Moment hierarchy for the spin-5/2 Heisenberg model on a six-coordinated hexagonal net, J = (1, 0.6, 0.4)

Spins 5/2 sit on an infinite six-coordinated hexagonal net. Its 3D cell has six sites (A1 to A6), and A1(0,0,1) is A1 shifted by (0,0,1) cells. Each cell's 18 bonds form three symmetry classes:
class 1, J₁ = 1: A1–A1(0,0,1), A2–A2(0,0,1), A3–A3(0,0,1), A4–A4(0,0,1), A5–A5(0,0,1), A6–A6(0,0,1) (making chains)
class 2, J₂ = 0.6: A1–A3, A1–A6(0,−1,−1), A2–A4(1,0,1), A2–A5(1,0,−1), A3–A6(0,−1,1), A4–A5 (making chains)
class 3, J₃ = 0.4: A1–A2, A1–A2(0,0,−1), A3–A4, A3–A4(0,0,1), A5–A6, A5–A6(0,0,1) (making chains)
H = Σ J Sᵢ·Sⱼ counts each bond once, with ħ = 1. Bound the ground-state energy per site, e.

Bounds and proved ranges are rounded outwards (lower ends down, upper ends up), and a tiny safety margin can shift even round values. Gaps and percentages come from the printed numbers.

Let c₁, c₂, c₃ be the means of ⟨S·S⟩ over each class. Then e = c₁ + 0.6 c₂ + 0.4 c₃. Adding angular momenta shows 2c₁ ≥ −15 on a two-arm star (A1, A1(0,0,1), A1(0,0,−1)), 2c₁ + 2c₂ ≥ −55/2 on a four-arm star (A1, A3, A1(0,0,1), A1(0,0,−1), A6(0,−1,−1)) and c₁ + 2c₃ ≥ −51/4 on a triangle (A1, A2, A2(0,0,−1)). Multiplying by 0.1, 0.3 and 0.2 and summing gives e ≥ −12.3000.

Any state bounds e from above. These repeat a unit along the given cell vectors, perhaps with commuting or disjoint gates on top, so that interval arithmetic can evaluate them on the infinite lattice.
optimized unit | repeated by | e ≤
twelve unentangled spins | (1,0,0) (0,1,0) (0,0,2) | −8.125 + 10⁻⁶
twelve spins with 36 commuting gates exp(−iθSᶻSᶻ), one a bond, in local axes | (1,0,0) (0,1,0) (0,0,2) | −8.7354
two 6-site and three 4-site clusters | (1,0,0) (0,1,1) (0,0,4) | −8.5311
two 6-site clusters joined by six 2-site gates | (1,0,0) (0,1,1) (0,0,2) | −8.8244

The matrix ⟨P†Q⟩ over any list of operators is positive semidefinite in every state. A ground state averaged over symmetries keeps its energy, so entries can be equated under translations and 12 point operations, and many vanish or coincide by spin symmetries and time reversal. Optimizing over the remaining entries, or moments, is a semidefinite program, whose dual certificate is verified in interval arithmetic. The list is centred on A1, with 1 included, and reach is the sum of an operator's sites' distances from the centre, in bonds. For example, with A1, A1(0,0,1), A3 as sites 0 to 2, the matrix's real part, summed over components, includes
P \ Q | S₀ | S₁ | S₂ | iS₀×S₁ | iS₀×S₂
S₀ | 35/4 | c₁ | c₂ | −c₁ | −c₂
S₁ | c₁ | 35/4 | ⟨S₁·S₂⟩ | c₁ | 0
S₂ | c₂ | ⟨S₁·S₂⟩ | 35/4 | 0 | c₂
iS₀×S₁ | −c₁ | c₁ | 0 | 1225/16 − c₁ − ⟨(S₀·S₁)²⟩ | (35/4)⟨S₁·S₂⟩ − Re⟨(S₀·S₁)(S₀·S₂)⟩
iS₀×S₂ | −c₂ | 0 | c₂ | (35/4)⟨S₁·S₂⟩ − Re⟨(S₀·S₁)(S₀·S₂)⟩ | 1225/16 − c₂ − ⟨(S₀·S₂)²⟩

rung | operators added (how many) | moments | e ≥ | relative gap to −8.8244 | uncertified c₁, c₂, c₃ | seconds
1 | Sᵢ to reach 1 (7) | 10 | −14.1751 | 61% | −8.57, −8.75, −0.88 | <0.1
2 | Sᵢ to reach 2 (25) | 43 | −12.5152 | 42% | −7.77, −6.53, −2.08 | <0.1
3 | Sᵢ·Sⱼ on bonds to reach 3 (33) | 165 | −12.5152 | 42% | −7.77, −6.53, −2.07 | <0.1
4 | Sᵢ×Sⱼ on bonds to reach 3 (33) | 379 | −9.9927 | 13% | −6.39, −5.01, −1.49 | 0.1
5 | rank-2 SᵢSⱼ on bonds to reach 3 (33) | 379 | −9.9927 | 13% | −6.39, −5.01, −1.49 | 0.1
6 | products of spins two steps apart to reach 2 (90) | 1232 | −9.8934 | 12% | −6.38, −4.91, −1.43 | 0.8
7 | three-spin products to reach 2 (60) | 1378 | −9.8413 | 12% | −6.37, −4.86, −1.39 | 1
8 | Sᵢ to reach 4 (119); Sᵢ·Sⱼ on bonds to reach 4 (48); products of spins two steps apart to reach 3 (180) | 4385 | −9.7861 | 11% | −6.32, −4.85, −1.38 | 21
Rank 2 is the symmetric traceless part of the tensor product, and pairs two steps apart get all three products. Three-spin products live on connected triples, as Sᵢ(Sⱼ·Sₖ) and Sᵢ·(Sⱼ×Sₖ). The levels of a two-arm star require 2c₁ ≥ −15, but rungs 1, 2 and 3 have −17.14, −15.54 and −15.54. Rung 4 has −12.78. Here and below, a list inherits the bound of any list that it contains, where that is higher than its own solve gave.

Starting from rung 7's −9.8413, each group of operators is either dropped or extended by one shell, and the extensions' gains were used to choose rung 8:
operators | e ≥ if dropped | next reach (how many) | moments | e ≥ if extended
Sᵢ | −10.0337 | 3 (59) | 1832 | −9.8176
Sᵢ·Sⱼ on bonds | −9.8784 | 4 (48) | 1540 | −9.8392
Sᵢ×Sⱼ on bonds | −9.9582 | 4 (48) | 1702 | −9.8367
rank-2 SᵢSⱼ on bonds | −9.8413 | 4 (48) | 1864 | −9.8413
products of spins two steps apart | −9.9159 | 3 (180) | 2410 | −9.8265
three-spin products | −9.8934 | 3 (164) | 3081 | −9.8037
Dropping Sᵢ costs most, 0.1924 or 19% of that rung's gap. Of the extensions that were run, that of three-spin products gains most, 0.0376 or 3.7% of that rung's gap.

Rung 8 raises the −12.3000 worked out above to −9.7861, with a separate certificate that isn't printed. So −9.7861 ≤ e ≤ −8.8244, which is 0.6994 to 1.6611 below the unentangled state's −8.125. Minimizing and maximizing a mean under rung 7 and e ≤ −8.8244 bounds it too.
symmetry-averaged mean | rung 8, uncertified | best trial state | proved range
c₁ | −6.324 | −6.934 | −7.307 to −3.742
c₂ | −4.848 | −3.151 | −6.537 to −2.291
c₃ | −1.383 | 0.000 | −3.306 to 1.263
S·S on A1–A3(0,0,−1) (2 steps) | 2.295 | not run | 0.440 to 3.516
S·S on A1–A2(0,0,1) (2 steps) | 3.565 | not run | −3.719 to 6.175
S·S on A1–A4(0,0,−1) (3 steps) | −5.298 | not run | ≥ −7.213
S·S on A1–A3(0,0,−3) (3 steps) | −2.918 | not run | not run
S·S on A1–A3(0,0,−4) (4 steps) | 4.756 | not run | not run

At other values of J₃, rung 7 and a state with commuting gates, its repeating unit and angles chosen afresh for each row, give these bounds, beside the rung's uncertified means:
J₃ | e ≥ | e ≤ | relative gap | c₁ | c₂ | c₃ | S·S on A1–A3(0,0,−1)
−0.2 | −9.5997 | −8.7249 | 10% | −6.62 | −4.63 | 1.02 | 2.46
0 | −9.4494 | −8.7215 | 8.3% | −6.80 | −4.42 | 0.00 | 2.59
0.2 | −9.5990 | −8.7249 | 10% | −6.62 | −4.62 | −1.02 | 2.47
0.6 | −10.1554 | −9.0129 | 13% | −6.05 | −5.10 | −1.75 | 2.16
0.8 | −10.5403 | −9.6605 | 9.1% | −5.66 | −5.32 | −2.10 | 1.98
1.2 | −11.5278 | −10.9971 | 4.8% | −4.69 | −5.71 | −2.84 | 1.58